Three proposed lower bounds for three attracting masses, 2, 7 and 7

In the 3D continuum (ħ = 1), three particles with masses 2, 7 and 7 have
H = p₁²/4 + p₂²/14 + p₃²/14 − 1/r₁₂ − 1/r₁₃ − 1/r₂₃.
E is the bottom of the spectrum at zero total momentum, with no exchange symmetry imposed.
Test these claims.
(a) The local energy of exp(−7r₁₂/9 − 7r₁₃/9 − 7r₂₃/4) is at least its value for a large triangle, where the 1/r terms vanish and no cosine exceeds 1: E ≥ (−7/9 − 7/9 − 7/4 − 98/81 − 7/9 − 7/9)/4.
(b) Replace each −g/r by its tangent in r², −3g/(2d) + gr²/(2d³), with g/d³ = 0.1mᵢmⱼ. All six modes then have frequency √1.6, so E ≥ 3√1.6 − 1.5·(1.4^(1/3) + 1.4^(1/3) + 4.9^(1/3)).
(c) The local energy of exp(−14r₁₂/9 − 14r₁₃/9 − 7r₂₃/2) is −119/36 − (98/81)·cos θ₁ − (7/9)·cos θ₂ − (7/9)·cos θ₃, with θᵢ the angle at i. A triangle's cosines sum to at most 3/2, at 60°, so E ≥ −119/36 − (98/81 + 7/9 + 7/9)/2.

Final and intermediate bounds are rounded outwards (lower ones down, upper ones up) unless marked otherwise, with their coefficients rounded in the safe direction. The gap comes from the printed bounds.

1. A trial state. Any state's mean energy bounds E from above. Put r₁₂ = x + y, r₁₃ = x + z, r₂₃ = y + z, with volume r₁₂r₁₃r₂₃ dx dy dz. For the weight exp(−αx − βy − γz), let Π = αβγ. In units of 1/Π³, the overlap (the integral of 1) is 2(α + β + γ)(αβ + αγ + βγ) − 4Π, and the integral of 1/r₁₂ is 2α²β² + (α + β + γ)Π. By parts, ψ = e^(−F) has ⟨p²⟩ = ⟨∇²F⟩/2. Take ψ = exp(−r₁₂ − r₁₃ − 5r₂₃/2).
ψ² has (α, β, γ) = (4, 7, 7), Π = 196 and overlap 2·18·105 − 4·196 = 2996. 1/r₁₂ gives 2·28² + 3528 = 5096, 1/r₁₃ gives 2·28² + 3528 = 5096 and 1/r₂₃ gives 2·49² + 3528 = 8330.
Then p₁² gives 5096 + 5096 = 10192, p₂² gives 5096 + (5/2)·8330 = 25921 and p₃² gives 5096 + (5/2)·8330 = 25921. The kinetic energy is (1/4)·10192 + (1/14)·25921 + (1/14)·25921 = 6251 and the net attraction is 5096 + 5096 + 8330 = 18522.
Multiplying the exponents by λ gives ⟨H⟩ ≤ 2.0865λ² − 6.1822λ. At λ ≈ 1.481, E ≤ −6.1822²/(4·2.0865) ≤ −4.579.

2. A bound that holds. Each of these momenta is conjugate to its pair's separation, and is squared using p₁ + p₂ + p₃ = 0:
k₁₂ = 0.8p₁ − p₂/5, k₁₂² = 0.8p₁² + p₂²/5 − 0.16p₃²
k₁₃ = 0.8p₁ − p₃/5, k₁₃² = 0.8p₁² − 0.16p₂² + p₃²/5
k₂₃ = p₂/2 − p₃/2, k₂₃² = −p₁²/4 + p₂²/2 + p₃²/2
The kinetic energy is at least 0.176k₁₂² + 0.176k₁₃² + 0.128k₂₃², term by term:
p₁²: 0.8·0.176 + 0.8·0.176 − (1/4)·0.128 ≤ 1/4
p₂²: 0.2·0.176 − 0.16·0.176 + (1/2)·0.128 ≤ 1/14
p₃²: −0.16·0.176 + 0.2·0.176 + (1/2)·0.128 ≤ 1/14
As ak² − g/r ≥ −g²/(4a), E ≥ −(2/0.176 + 1/0.128)/4 = −3375/704 ≥ −4.795.

3. The claims.
(a) comes to −1.518 (rounded down), and is false: the trial state lies at least 3.061 below it. Those exponents are half the cusp values, so −1/(2r₁₂) − 1/(2r₁₃) − 1/(2r₂₃) is left over and the local energy has no lower bound.
(b) comes to −2.110 (rounded down), and is false: the trial state lies at least 2.469 below it. −1/r is concave in r², so its tangents lie above it, and the number is an upper bound.
(c) comes to about −4.688, which the bounds here don't decide. The argument fails. With unequal weights the equilateral triangle isn't the worst: the cosine terms reach ((98/81)·(7/9)/(7/9) + (98/81)·(7/9)/(7/9) + (7/9)·(7/9)/(98/81))/2 ≈ 1.460, not 1.383.

Result: −4.795 ≤ E ≤ −4.579. The gap is 4.7% of the trial state's total binding, 4.579.